Magnetization steps of spins 3/2 on a triakis tetrahedron

All 8 sites have spin s = 3/2. H = Σ J Sᵢ·Sⱼ over 18 bonds:
J = 4 on 1–2, 1–4, 1–7, 2–3, 2–8, 3–4, 3–6, 4–5, 5–6, 5–7, 6–8, 7–8
J = 3 on 2–4, 2–6, 2–7, 4–6, 4–7, 6–7
Bound the lowest energy E(S) of each total spin. With M the total Sᶻ, which M are provably the ground state's in H − hM?

Bounds on E(S) are rounded outwards (lower ones down, upper ones up), and the largest ε is rounded up. Gaps, steps and percentages come from the printed numbers.

The polarized state has E(12) = 12×9 + 6×6.75 = 148.5. A magnon Σ uᵢS⁻ᵢ lowers this by ε if εuᵢ = Σⱼ J sⱼ(uᵢ − uⱼ). Here Σⱼ J sⱼ is 18 on {1,3,5,8} and 31.5 on {2,4,6,7}, which leads to ε(ε − 36)(ε² − 54ε + 612)³ = 0. The largest ε is the top root of ε² − 54ε + 612, just under 37.8167 (3-fold). With each spin split into 2s spins 1/2, magnons are bosons whose hard cores and SᶻSᶻ repulsion (J > 0) only raise the energy, so E(12 − k) ≥ 148.5 − 37.8167k, and ε is the saturation field.

For S = 4, split H − 12.6M into solvable pieces and their symmetry images, whose minima add up to a lower bound. S(A) sums the spins on the sites A, and a ⊗ b → c gives the sizes of two spins and of their sum. M′ is a piece's own M:
  0.4 S₂·S(1,3) − M′ is least at 3/2 ⊗ 3 → 3/2: 0.4×(−6) − 1×(3/2) = −3.9 [12 images]
  0.75 S(1,2,4,7)² − 1.5M′ is least at spin 0: 0.75×0 − 1.5×0 = 0; likewise S(2,3,4,6)², S(2,6,7,8)² and S(4,5,6,7)²
  0.85 S(1,3)·S(2,4) − 1.7M′ is least at 3 ⊗ 3 → 1: 0.85×(−11) − 1.7×1 = −11.05 [6 images]
Bonds in several pieces get their full J: 1.5 + 2×0.85 + 2×0.4 = 4 on 1–2; 2×1.5 = 3 on 2–4 (and bonds equivalent by symmetry). The pieces' fields total 3×1.7 + 1.5 + 6×1 = 12.6 on 1, 3, 5, 8; 3×1.7 + 3×1.5 + 3×1 = 12.6 on 2, 4, 6, 7. Subtract the squares' s(s+1) terms, 45. The sum is −12×3.9 − 6×11.05 − 45 = −158.1, so at M = S, E(S) ≥ −158.1 + 12.6S.

A moment bound minimizes ⟨H⟩ requiring only ⟨O†O⟩ ≥ 0 for spin polynomials O of a given degree (at degree 3, scalars and vectors on connected sites), and that S² acts as S(S+1) in the moments used. From degree 2 it also uses two facts about a sector's lowest state: ⟨[H, Sᵢ·Sⱼ×Sₖ]⟩ = 0, and ⟨[O, [H, O]]⟩ ≥ 0 for O = Σ c Sᵢ·Sⱼ. At S = 4 the sizes are 4 (<0.1 s), 36 (<0.1 s) and 211 (0.2 s) moments. Certified bounds on E(S), with the pieces retuned for each S:
S | multiplets | magnons ≥ | pieces ≥ | degree 1 ≥ | degree 2 ≥ | degree 3 ≥ | trial ≤
11 | 7 | 110.68 | 104.78 | 78.22 | 110.34 | 110.68 | 110.69
10 | 28 | 72.86 | 62.56 | 44.09 | 75.43 | 75.93 | 76.00
9 | 84 | 35.04 | 22.91 | 13.26 | 43.78 | 44.30 | 44.53
8 | 202 | −2.77 | −10.29 | −14.28 | 15.38 | 15.89 | 16.11
7 | 406 | −40.59 | −40.93 | −38.50 | −9.74 | −9.19 | −8.73
6 | 700 | −78.41 | −68.15 | −59.39 | −31.60 | −30.99 | −30.50
5 | 1044 | −116.22 | −89.85 | −76.94 | −50.16 | −49.51 | −48.89
4 | 1351 | −154.04 | −107.70 | −91.13 | −65.42 | −64.73 | −64.30
3 | 1505 | −191.86 | −120.00 | −101.93 | −77.37 | −76.62 | −75.94
2 | 1400 | −229.67 | −127.50 | −109.31 | −85.88 | −85.14 | −84.60
1 | 1000 | −267.49 | −127.50 | −113.19 | −90.91 | −90.27 | −89.63
0 | 364 | −305.31 | −127.50 | −112.51 | −92.38 | −91.98 | −91.93
At S = 0 the degree 3 minimization didn't converge, so that bound holds but may be needlessly low.

Relative to the spectrum's width, about 148.5 + 91.93 = 240.43, the worst gaps to the trial energies are 89% for magnons (at S = 0), 18% for pieces (at S = 3), 14% for degree 1 (at S = 11), 0.59% for degree 2 (at S = 3) and 0.28% for degree 3 (at S = 3).

M = S is lowest wherever its trial energy − hS is below the lower bound − hS′ of every other spin S′. That proves these steps below saturation:
  M = 0 between h = 0 and −90.27 + 91.93 = 1.66
  M = 1 between h = −89.63 + 91.98 = 2.35 and −85.14 + 89.63 = 4.49
  M = 2 between h = −84.6 + 90.27 = 5.67 and −76.62 + 84.6 = 7.98
  M = 3 between h = −75.94 + 85.14 = 9.2 and −64.73 + 75.94 = 11.21
  M = 4 between h = −64.3 + 76.62 = 12.32 and −49.51 + 64.3 = 14.79
  M = 5 between h = −48.89 + 64.73 = 15.84 and −30.99 + 48.89 = 17.9
  M = 6 between h = −30.5 + 49.51 = 19.01 and −9.19 + 30.5 = 21.31
  M = 7 between h = −8.73 + 30.99 = 22.26 and 15.89 + 8.73 = 24.62
  M = 8 between h = 16.11 + 9.19 = 25.3 and 44.3 − 16.11 = 28.19
  M = 9 between h = 44.53 − 15.89 = 28.64 and 75.93 − 44.53 = 31.4
  M = 10 between h = 76 − 44.3 = 31.7 and 110.68 − 76 = 34.68
  M = 11 between h = 110.69 − 75.93 = 34.76 and 148.5 − 110.69 = 37.81
The widest of these, at 11/12 of the full M, spans 8.1% of the saturation field.